A characteristic polynomial for the transverse-field Ising model on a square

The bonds ⟨ij⟩ are 1–2, 1–4, 2–3, 3–4. With Pauli matrices, H = Σ J ZᵢZⱼ − Σ h Xᵢ. Enclose the lowest eigenvalue E₀ for
  (a) J = −2; h = 3
  (b) J = −1; h = 2
  (c) J = −1; h = 4
  (d) J = 1; h = 1

Bounds are rounded outwards (lower ones down, upper ones up). Percentages come from the rounded numbers as printed.

(a) No off-diagonal element is positive, so by Perron–Frobenius some ground state is nonnegative and has every symmetry. Up to the site permutations (1 2 3 4) and (1 3), and flipping all spins, the amplitudes (with their weights) are ψ₁ on ↑↑↑↑ (2), ψ₂ on ↓↑↑↑ (8), ψ₃ on ↓↓↑↑ (4), ψ₄ on ↓↑↓↑ (2). The weight w counts the configurations that share an amplitude. H is symmetric for the squared norm Σ wψ², and ⟨H⟩ = Σ wψ(Hψ)/Σ wψ². On the amplitudes, H acts as
  (Hψ)₁ = −8ψ₁ − 12ψ₂
  (Hψ)₂ = −3ψ₁ − 6ψ₃ − 3ψ₄
  (Hψ)₃ = −12ψ₂
  (Hψ)₄ = −12ψ₂ + 8ψ₄
The sums of the principal minors, size by size, are −8 + 8 = 0; −36 − 64 − 72 − 36 = −208; 576 − 576 = 0; 4608. So q(x) = det(x − H) = x⁴ − 208x² + 4608.

Expand about a whole number just below the spectrum: q(−14 + u) = u⁴ − 56u³ + 968u² − 5152u + 2256. The roots u are real because H is Hermitian, and positive because the signs alternate. With cₖ the coefficient of uᵏ, Σ 1/u = −c₁/c₀ and Σ 1/u² = (c₁² − 2c₀c₂)/c₀², and each sum exceeds the term of the lowest root. Σ 1/u = 322/141 gives E₀ ≥ −13.5622 (Newton's step), and Σ 1/u² = (5152² − 2·2256·968)/2256² gives E₀ ≥ −14 + 2256/√22175488 ≥ −13.5210. The quotient of the sums is a weighted mean of the roots, so E₀ ≤ −14 + 5152·2256/22175488 ≤ −13.4758. The trial state ψ = (11, 5, 4, 3) has Hψ = (−148, −66, −60, −36) and ⟨H⟩ = (−3256 − 2640 − 960 − 216)/(242 + 200 + 64 + 18) = −1768/131 ≤ −13.4961.

Hence −13.5210 ≤ E₀ ≤ −13.4961, a gap of 0.45% of the trial energy's depth below the best unsymmetrized configuration (at −8). Numerically (uncertified) E₀ ≈ −13.5200, so the upper bound has 96% of the slack.

(b) Now
  (Hψ)₁ = −4ψ₁ − 8ψ₂
  (Hψ)₂ = −2ψ₁ − 4ψ₃ − 2ψ₄
  (Hψ)₃ = −8ψ₂
  (Hψ)₄ = −8ψ₂ + 4ψ₄
The minors add to −4 + 4 = 0; −16 − 16 − 32 − 16 = −80; 128 − 128 = 0; 512. So q(x) = x⁴ − 80x² + 512.

Now q(−9 + u) = u⁴ − 36u³ + 406u² − 1476u + 593. Σ 1/u = 1476/593 gives E₀ ≥ −8.5983, and Σ 1/u² = (1476² − 2·593·406)/593² gives E₀ ≥ −9 + 593/√1697060 ≥ −8.5448. Their quotient gives E₀ ≤ −9 + 1476·593/1697060 ≤ −8.4842. The trial state ψ = (5, 3, 3, 2) has Hψ = (−44, −26, −24, −16) and ⟨H⟩ = (−440 − 624 − 288 − 64)/(50 + 72 + 36 + 8) = −708/83 ≤ −8.5301.

Hence −8.5448 ≤ E₀ ≤ −8.5301, a gap of 0.32% of the trial energy's depth below the best unsymmetrized configuration (at −4). Numerically E₀ ≈ −8.5431, so the upper bound has 88% of the slack.

(c) Now
  (Hψ)₁ = −4ψ₁ − 16ψ₂
  (Hψ)₂ = −4ψ₁ − 8ψ₃ − 4ψ₄
  (Hψ)₃ = −16ψ₂
  (Hψ)₄ = −16ψ₂ + 4ψ₄
The minors add to −4 + 4 = 0; −64 − 16 − 128 − 64 = −272; 512 − 512 = 0; 2048. So q(x) = x⁴ − 272x² + 2048.

Now q(−17 + u) = u⁴ − 68u³ + 1462u² − 10404u + 6961. Σ 1/u = 10404/6961 gives E₀ ≥ −16.3310, and Σ 1/u² = (10404² − 2·6961·1462)/6961² gives E₀ ≥ −17 + 6961/√87889252 ≥ −16.2575. Their quotient gives E₀ ≤ −17 + 10404·6961/87889252 ≤ −16.1759. The trial state ψ = (5, 4, 4, 3) has Hψ = (−84, −64, −64, −52) and ⟨H⟩ = (−840 − 2048 − 1024 − 312)/(50 + 128 + 64 + 18) = −1056/65 ≤ −16.2461.

Hence −16.2575 ≤ E₀ ≤ −16.2461, a gap of 0.093% of the trial energy's depth below the best unsymmetrized configuration (at −4). Numerically E₀ ≈ −16.2558, so the upper bound has 85% of the slack.

(d) Now
  (Hψ)₁ = 4ψ₁ − 4ψ₂
  (Hψ)₂ = −ψ₁ − 2ψ₃ − ψ₄
  (Hψ)₃ = −4ψ₂
  (Hψ)₄ = −4ψ₂ − 4ψ₄
The minors add to 4 − 4 = 0; −4 − 16 − 8 − 4 = −32; −32 + 32 = 0; 128. So q(x) = x⁴ − 32x² + 128.

Now q(−6 + u) = u⁴ − 24u³ + 184u² − 480u + 272. Σ 1/u = 30/17 gives E₀ ≥ −5.4334, and Σ 1/u² = (480² − 2·272·184)/272² gives E₀ ≥ −6 + 272/√130304 ≥ −5.2465. Their quotient gives E₀ ≤ −6 + 480·272/130304 ≤ −4.9980. The trial state ψ = (2, 4, 3, 12) has Hψ = (−8, −20, −16, −64) and ⟨H⟩ = (−32 − 640 − 192 − 1536)/(8 + 128 + 36 + 288) = −120/23 ≤ −5.2173.

Hence −5.2465 ≤ E₀ ≤ −5.2173, a gap of 2.4% of the trial energy's depth below the best unsymmetrized configuration (at −4). Numerically E₀ ≈ −5.2263, so the lower bound has 69% of the slack.